⁹⁷Cd in the p3/2–f5/2–p1/2–g9/2 shell model with pairing and quadrupole forces, spin 5/2

⁹⁷Cd is modelled as 20 protons and 21 neutrons outside an inert ⁵⁶Ni core, in the finite basis of the orbits 1p3/2, 0f5/2, 1p1/2 and 0g9/2 at ε = 0, 0.8, 1.1 and 3.5 MeV. They interact only through isovector pairing of time-reversed states, with G = 0.2 MeV (so that a J = 0 pair in one orbit gains (j + ½)G), and the force −0.1 MeV·(r₁r₂/b²)² P₂(cos θ₁₂) between distinct nucleons, for oscillator orbitals of length b. Bound E, the lowest of the 80 levels with spin I = 5/2 and either parity.

Bounds are rounded outwards (lower ones down, upper ones up). Gaps come from the printed numbers, and each set of other percentages is rounded to sum to 100%, counting any unlisted rest.

Some diagonal elements of the interaction V, in MeV:
p1/2–p1/2, J = 0, 1: −0.20, 0
p1/2–g9/2, J = 4, 5: 0, 0 (T = 0) and 0, 0 (T = 1)
g9/2–g9/2, J = 0…9: −1.73, −0.64, −0.48, −0.26, −0.01, 0.21, 0.36, 0.36, 0.13, −0.40
Between J = 0 pairs in p3/2, f5/2, p1/2, g9/2, V ≈ [−0.81, −0.59, −0.86, −0.63; −0.59, −1.06, −0.83, −0.77; −0.86, −0.83, −0.20, −0.45; −0.63, −0.77, −0.45, −1.73].

Average over all determinants of protons (p3/2)⁴ (f5/2)⁶ (p1/2)² (g9/2)⁸, neutrons (p3/2)⁴ (f5/2)⁶ (p1/2)² (g9/2)⁹. Pair counts times means of the unrounded V, isospin 0 then 1, are 10·(−0.0810) + 18·0.0683 for p3/2–p3/2, 24·(−0.0200) + 72·0.0200 for p3/2–f5/2, 8·(−0.2025) + 24·0.2025 for p3/2–p1/2, 21·(−0.0661) + 45·0.0526 for f5/2–f5/2, 12·(−0.1400) + 36·0.1400 for f5/2–p1/2, 3·0 + 3·(−0.2000) for p1/2–p1/2 and 39.6·(−0.0667) + 96.4·0.0593 for g9/2–g9/2, with a mean of 0 for the other 408 pairs. With Σε = 73.5, this centroid, taken without regard to spin, is 84.93.

H is the sum over 820 pairs of V + (ε₁ + ε₂)/40, whose lowest eigenvalues, with their (J, T), are at least −3.016 (0⁺, 1), −1.012 (1⁺, 0), −0.816 (1⁺, 0), −0.756 (0⁺, 1), −0.734 (2⁺, 0), −0.706 (2⁺, 1), −0.637 (3⁺, 0) and −0.470 (1⁺, 0). So E ≥ 820·(−3.016) ≥ −2473.12. By Sasaki's bound one pair state holds at most (41 − 1)/2 = 20 pairs, so filling the multiplets gives E ≥ 60·(−3.016) + 60·(−1.012) + 60·(−0.816) + 60·(−0.756) + 100·(−0.734) + 300·(−0.706) + 140·(−0.637) + 40·(−0.470) ≥ −729.18.

Minimizing ⟨H⟩ over two-body density matrices that obey necessary conditions gives a lower bound. Coupled to good angular momentum, the matrix has 133 entries, with ⟨I²⟩ = 35/4 (which fixes the spin only on average) and ⟨T²⟩ ≥ 3/4. D, Q and G require ⟨O†O⟩ ≥ 0 for O = aa, a†a† and a†a, and T1 and T2 require ⟨O†O + OO†⟩ ≥ 0 for a†a†a† and a†a†a, in blocks labelled by the rank, parity and isospin of O. Where a row's optimum clearly violates a block not yet imposed, one is named.
conditions | blocks, largest size | E ≥ | gap | violated eigenvalue | time
D | 26, 6 | −1783.32 | 60261% | G(1⁺, 0): −81 | 60 ms
DQ | 52, 6 | 79.76 | 162% | G(9⁺, 0): −0.045 | 0.1 s
DG | 58, 9 | 70.55 | 459% | Q(2⁺, 1): −0.090 | 0.2 s
DQG | 84, 9 | 81.15 | 117% | T2(11/2⁺, 1/2): −0.017 | 0.2 s
+T1 | 130, 34 | 81.15 | 117% | T2(11/2⁺, 1/2): −0.017 | 1 s
+T2 | 181, 102 | 81.32 | 111% | – | 12 s
From above, diagonalization in the better parity sector (221 states, 2 s) gives 84.77. So 81.32 ≤ E ≤ 84.77 MeV, with the lower bound from the +T2 row, whose own certificate isn't printed. Gaps to that upper bound are shares of 3.10 MeV, the depth of V's lowest eigenvalue.

In the trial state, the DQG certificate's squares make up its gap of 3.62 MeV (G 69%, Q 31%). Of its 32 G blocks, these matter most. Listed, from unrounded values, are the lowest eigenvalue at the DQ optimum, the MeV lost if the block is dropped, its squares' value in the trial state, and the main transitions in its leading square.
block | eigenvalue | loss | value | transitions
(9⁺, 0) | −0.04 | 0.071 | 0.24 | 100% g9/2→g9/2
(7⁺, 0) | −0.04 | 0.056 | 0.79 | 100% g9/2→g9/2
(5⁻, 0) | −0.04 | 0.023 | 0.12 | 52% g9/2→p3/2, 44% g9/2→f5/2
(4⁻, 0) | −0.04 | 0.020 | 0.10 | 53% g9/2→p3/2, 43% g9/2→f5/2
(1⁺, 0) | −0.04 | 0.018 | <0.001 | 47% f5/2→f5/2, 39% p3/2→p3/2, 8% f5/2→p3/2
(3⁺, 0) | −0.02 | 0.015 | 1.07 | 84% g9/2→g9/2, 13% f5/2→f5/2
(6⁻, 0) | −0.02 | 0.0082 | 0.07 | 86% g9/2→p3/2, 11% g9/2→f5/2
(7⁻, 0) | −0.02 | 0.0071 | 0.04 | 96% g9/2→f5/2, 4% f5/2→g9/2

The orbits' occupations (uncertified), and the number of pairs in the fullest J = 0 isotriplet:
optimum | p3/2 | f5/2 | p1/2 | g9/2 | pairs
DQ | 7.89 | 11.81 | 3.84 | 17.46 | 4.59
DQG | 7.96 | 11.93 | 3.94 | 17.17 | 3.80
+T1 | 7.96 | 11.93 | 3.94 | 17.17 | 3.80
+T2 | 7.97 | 11.94 | 3.95 | 17.14 | 3.69
diagonalization | 8.00 | 12.00 | 4.00 | 17.00 | 3.00

The lowest level of each of these spins, with the same H, has these two lower bounds and upper bound:
I | DQG | +T2 | E ≤
1/2 | 81.19 | 81.29 | 84.09
3/2 | 81.18 | 81.30 | 85.05
5/2 | 81.15 | 81.32 | 84.77
7/2 | 81.15 | 81.38 | 84.26
9/2 | 81.17 | 81.48 | 82.40
11/2 | 81.20 | 81.62 | 83.80
13/2 | 81.29 | 81.83 | 84.19
These figures can't order I = 1/2, 3/2, 5/2, 7/2, 11/2 or 13/2 against I = 9/2. A mixture of the I = 1/2 and 9/2 trial states has the same ⟨I²⟩ as I = 5/2 and an energy of at most 83.53, so no further positivity condition could lift that spin's bound above that energy.